Charge transfer with seven strictly correlated electrons on 8 sites of a square lattice

A finite lattice model has seven electrons, at most two per site. The sites are A (0,0), B (1,0), C (0,1), D (5,0), E (6,0), F (5,1), G (6,1), H (6,2):

  A B       D E
  C         F G
              H

The Coulomb pair energy 100/r is rounded to w = 100, 71, 50, 45, 25, 24, 20, 20, 19, 17, 16, 16 at squared distances r² = 1, 2, 4, 5, 16, 17, 25, 26, 29, 36, 37, 40. A pair on one site has w = 200. For 0 ≤ x ≤ 1 the mean occupations are ρ = A 0.3, B 0.2 + x, C 0.2 + x, D 1.2, E 0.9, F 2 − x, G 1.3 − x, H 0.9. A plan is a mixture of configurations (lists of occupied sites) with these means, and V(x) is the least mean repulsion of any plan.

The pair energies are
    A   B   C   D   E   F   G   H
A 200 100 100  20  17  20  16  16
B     200  71  25  20  24  20  19
C         200  20  16  20  17  16
D             200 100 100  71  45
E                 200  71 100  50
F                     200 100  71
G                         200 100
H                             200

Lower bounds. For a potential u on the sites, let c be the least of repulsion minus summed u over the 1016 configurations. Averaging over a plan gives V(x) ≥ c + Σ u_i ρ_i(x), a line of slope u_B + u_C − u_F − u_G. Each u below is optimal at the stated x, and a configuration that attains c is in brackets.
1. At x = 0, u = (0, 23, 0, 507, 412, 563, 562, 328) has c = 1553 − 3029 = −1476 (ADDFGGH) and Σuρ = 3135.6 − 1102x, so V ≥ 1659.6 − 1102x.
2. At x = 1, u = (0, 86, 70, 217, 113, 213, 135, 28) has c = 1048 − 834 = 214 (ABCDEFG) and Σuρ = 1020 − 192x, so V ≥ 1234 − 192x.
3. Lines 1 and 2 cross at x ≈ 0.47, where u = (0, 23, 0, 380, 276, 406, 328, 192) has c = 1433 − 1962 = −529 (ADDEFGH) and Σuρ = 2120.2 − 711x, so V ≥ 1591.2 − 711x.
4. Lines 1 and 3 cross at x ≈ 0.17, where u = (0, 23, 0, 430, 324, 456, 444, 213) has c = 1664 − 2528 = −864 (ADDEFGG) and Σuρ = 2493.1 − 877x, so V ≥ 1629.1 − 877x.
5. Lines 2 and 3 cross at x ≈ 0.69, where u = (29, 20, 0, 271, 168, 267, 189, 57) has c = 1048 − 944 = 104 (ABCDEFG) and Σuρ = 1320.1 − 436x, so V ≥ 1424.1 − 436x.
6. Lines 1 and 4 cross at x ≈ 0.14, where u = (0, 23, 0, 507, 401, 533, 521, 290) has c = 1664 − 2990 = −1326 (ADDEFGG) and Σuρ = 2978.2 − 1031x, so V ≥ 1652.2 − 1031x.
7. Lines 3 and 4 cross at x ≈ 0.23, where u = (0, 23, 0, 380, 276, 406, 375, 192) has c = 1433 − 2009 = −576 (ADDEFGH) and Σuρ = 2181.3 − 758x, so V ≥ 1605.3 − 758x.
8. Lines 3 and 5 cross at x ≈ 0.61, where u = (29, 20, 0, 348, 245, 348, 270, 134) has c = 1208 − 1497 = −289 (ABDDFGH) and Σuρ = 1818.4 − 598x, so V ≥ 1529.4 − 598x.
9. Lines 2 and 5 cross at x ≈ 0.78, where u = (28, 20, 0, 245, 141, 241, 163, 56) has c = 1048 − 838 = 210 (ABCDEFG) and Σuρ = 1177.6 − 384x, so V ≥ 1387.6 − 384x.
10. Lines 1 and 6 cross at x ≈ 0.10, where u = (0, 23, 0, 507, 404, 536, 527, 293) has c = 1664 − 3008 = −1344 (ADDEFGG) and Σuρ = 2997.4 − 1040x, so V ≥ 1653.4 − 1040x.
11. Lines 3 and 8 cross at x ≈ 0.55, where u = (28, 20, 0, 349, 245, 375, 297, 161) has c = 1208 − 1579 = −371 (ABDDFGH) and Σuρ = 1932.7 − 652x, so V ≥ 1561.7 − 652x.
12. Lines 5 and 9 cross at x ≈ 0.70, where u = (29, 20, 0, 246, 143, 242, 164, 57) has c = 1048 − 844 = 204 (ABCDEFG) and Σuρ = 1185.1 − 386x, so V ≥ 1389.1 − 386x.
13. Lines 8 and 11 cross at x ≈ 0.60, where u = (29, 20, 0, 348, 245, 374, 296, 160) has c = 1208 − 1575 = −367 (ABDDFGH) and Σuρ = 1927.6 − 650x, so V ≥ 1560.6 − 650x.

Upper bounds. At both ends, and wherever the highest line changes, a plan attains it:
x = 0: 0.2 ADEFFGH + 0.2 BDEFFGH + 0.2 CDEFFGH + 0.1 ADEFFGG + 0.1 DDEFFGH + 0.1 DDFFGGH + 0.1 DEFFGGH costs 0.2·1459 + 0.2·1482 + 0.2·1459 + 0.1·1693 + 0.1·1966 + 0.1·2116 + 0.1·2021 = 1659.6.
Lines 1 and 10, x = 6.2/62 = 0.1: 0.3 BDEFFGH + 0.3 CDEFFGH + 0.1 ADDFGGH + 0.1 ADEFFGG + 0.1 ADEFFGH + 0.1 DDEFFGH costs 0.3·1482 + 0.3·1459 + 0.1·1553 + 0.1·1693 + 0.1·1459 + 0.1·1966 = 1549.4.
Lines 10 and 6, x = 1.2/9 = 2/15: 1/3 BDEFFGH + 1/3 CDEFFGH + 2/15 ADEFFGH + 1/15 ADDEFGG + 1/15 ADDFGGH + 1/30 ADDFFGG + 1/30 DDEFFGH costs (1/3)·1482 + (1/3)·1459 + (2/15)·1459 + (1/15)·1664 + (1/15)·1553 + (1/30)·1796 + (1/30)·1966 = 22721/15.
Lines 6 and 4, x = 23.1/154 = 0.15: 0.35 BDEFFGH + 0.35 CDEFFGH + 0.1 ADEFFGH + 0.05 ADDEFGG + 0.05 ADDEFGH + 0.05 ADDFFGG + 0.05 ADDFGGH costs 0.35·1482 + 0.35·1459 + 0.1·1459 + 0.05·1664 + 0.05·1433 + 0.05·1796 + 0.05·1553 = 1497.55.
Lines 4 and 7, x = 23.8/119 = 0.2: 0.3 BDEFFGH + 0.3 CDEFFGH + 0.2 ADEFFGH + 0.1 ADDEFGH + 0.1 BCDDFGG costs 0.3·1482 + 0.3·1459 + 0.2·1459 + 0.1·1433 + 0.1·1363 = 1453.7.
Lines 7 and 3, x = 14.1/47 = 0.3: 0.2 ADEFFGH + 0.2 BDEFFGH + 0.2 CDEFFGH + 0.1 ADDEFGH + 0.1 BCDDFGH + 0.1 BCDEFFG + 0.1 BCDEFGH costs 0.2·1459 + 0.2·1482 + 0.2·1459 + 0.1·1433 + 0.1·1180 + 0.1·1290 + 0.1·1076 = 1377.9.
Lines 3 and 11, x = 29.5/59 = 0.5: 0.3 BCDEFGH + 0.2 ADEFFGH + 0.2 BCDEFFH + 0.1 ADDEFGH + 0.1 BCDDFGH + 0.1 BCDEFFG costs 0.3·1076 + 0.2·1459 + 0.2·1154 + 0.1·1433 + 0.1·1180 + 0.1·1290 = 1235.7.
Lines 11 and 13, x = 1.1/2 = 0.55: 0.35 BCDEFGH + 0.25 BCDEFFH + 0.1 ADDEFGH + 0.1 ADEFFGH + 0.1 BCDEFFG + 0.05 ABDDFGH + 0.05 ACDDFGH costs 0.35·1076 + 0.25·1154 + 0.1·1433 + 0.1·1459 + 0.1·1290 + 0.05·1208 + 0.05·1188 = 1203.1.
Lines 13 and 8, x = 31.2/52 = 0.6: 0.4 BCDEFGH + 0.3 BCDEFFH + 0.1 ABDDFGH + 0.1 ACDEFFG + 0.1 ADDEFGH costs 0.4·1076 + 0.3·1154 + 0.1·1208 + 0.1·1299 + 0.1·1433 = 1170.6.
Lines 8 and 5, x = 105.3/162 = 0.65: 0.35 BCDEFFH + 0.35 BCDEFGH + 0.1 ABDEFGH + 0.1 ACDDEFG + 0.05 ABDDFGH + 0.05 ACDDFGH costs 0.35·1154 + 0.35·1076 + 0.1·1105 + 0.1·1299 + 0.05·1208 + 0.05·1188 = 1140.7.
Lines 5 and 12, x = 35/50 = 0.7: 0.4 BCDEFGH + 0.3 BCDEFFH + 0.1 ABCDEFG + 0.1 ABDDFGH + 0.1 ACDDEFH costs 0.4·1076 + 0.3·1154 + 0.1·1048 + 0.1·1208 + 0.1·1167 = 1118.9.
Lines 12 and 9, x = 1.5/2 = 0.75: 0.35 BCDEFGH + 0.25 BCDEFFH + 0.1 ABCDEFG + 0.1 ABCDEFH + 0.1 BCDDEFH + 0.05 ABDDFGH + 0.05 ACDDFGH costs 0.35·1076 + 0.25·1154 + 0.1·1048 + 0.1·941 + 0.1·1158 + 0.05·1208 + 0.05·1188 = 1099.6.
Lines 9 and 2, x = 153.6/192 = 0.8: 0.3 BCDEFGH + 0.2 ABCDEFH + 0.2 BCDEFFH + 0.1 ABCDEFG + 0.1 BCDDEFH + 0.1 BCDDFGH costs 0.3·1076 + 0.2·941 + 0.2·1154 + 0.1·1048 + 0.1·1158 + 0.1·1180 = 1080.4.
x = 1: 0.2 ABCDEFH + 0.2 BBCDEFH + 0.2 BCCDEFH + 0.1 ABCDEFG + 0.1 BCDDEFH + 0.1 BCDDFGH + 0.1 BCDEFGH costs 0.2·941 + 0.2·1027 + 0.2·1011 + 0.1·1048 + 0.1·1158 + 0.1·1180 + 0.1·1076 = 1042.
Mixing neighbouring plans attains it in between, so V is exact throughout. Its greatest sag below its end-to-end chord is 118.44, and relative to that the largest gap was 97% with 2 lines, 19% with 3 or 4, 5.8% with 5 to 7, 3.4% with 8, 2.3% with 9 or 10 and 0.081% with 11 or 12.

At a kink two potentials are optimal, so their difference stops a combination of counts n from fluctuating:
x | slope | in every optimal plan
0.1 | −1102 → −1040 | 35n(GH) + 27n(F) + 8n(E) = 132, and also n(EGH) = 3
2/15 | −1040 → −1031 | 2n(G) + n(EFH) = 6
0.15 | −1031 → −877 | n(ABC) = 1
0.2 | −877 → −758 | 69n(G) + 50n(DF) + 48n(E) + 21n(H) = 288, and also n(DF) = 3
0.3 | −758 → −711 | n(G) = 1
0.5 | −711 → −652 | 59n(A) + 31n(C) + 28n(B) = 59, and also n(AB) = 1
0.55 | −652 → −650 | 2n(A) + n(BCE) = 3
0.6 | −650 → −598 | n(FGH) = 3
0.65 | −598 → −436 | 77n(ABC) − 4n(FG) = 146
0.7 | −436 → −386 | n(ABCH) = 3
0.75 | −386 → −384 | n(BC) − n(E) = 1
0.8 | −384 → −192 | 49n(C) + 47n(B) = 96
For any bias b between −384 and −192, V(x) − bx is least at x = 0.8.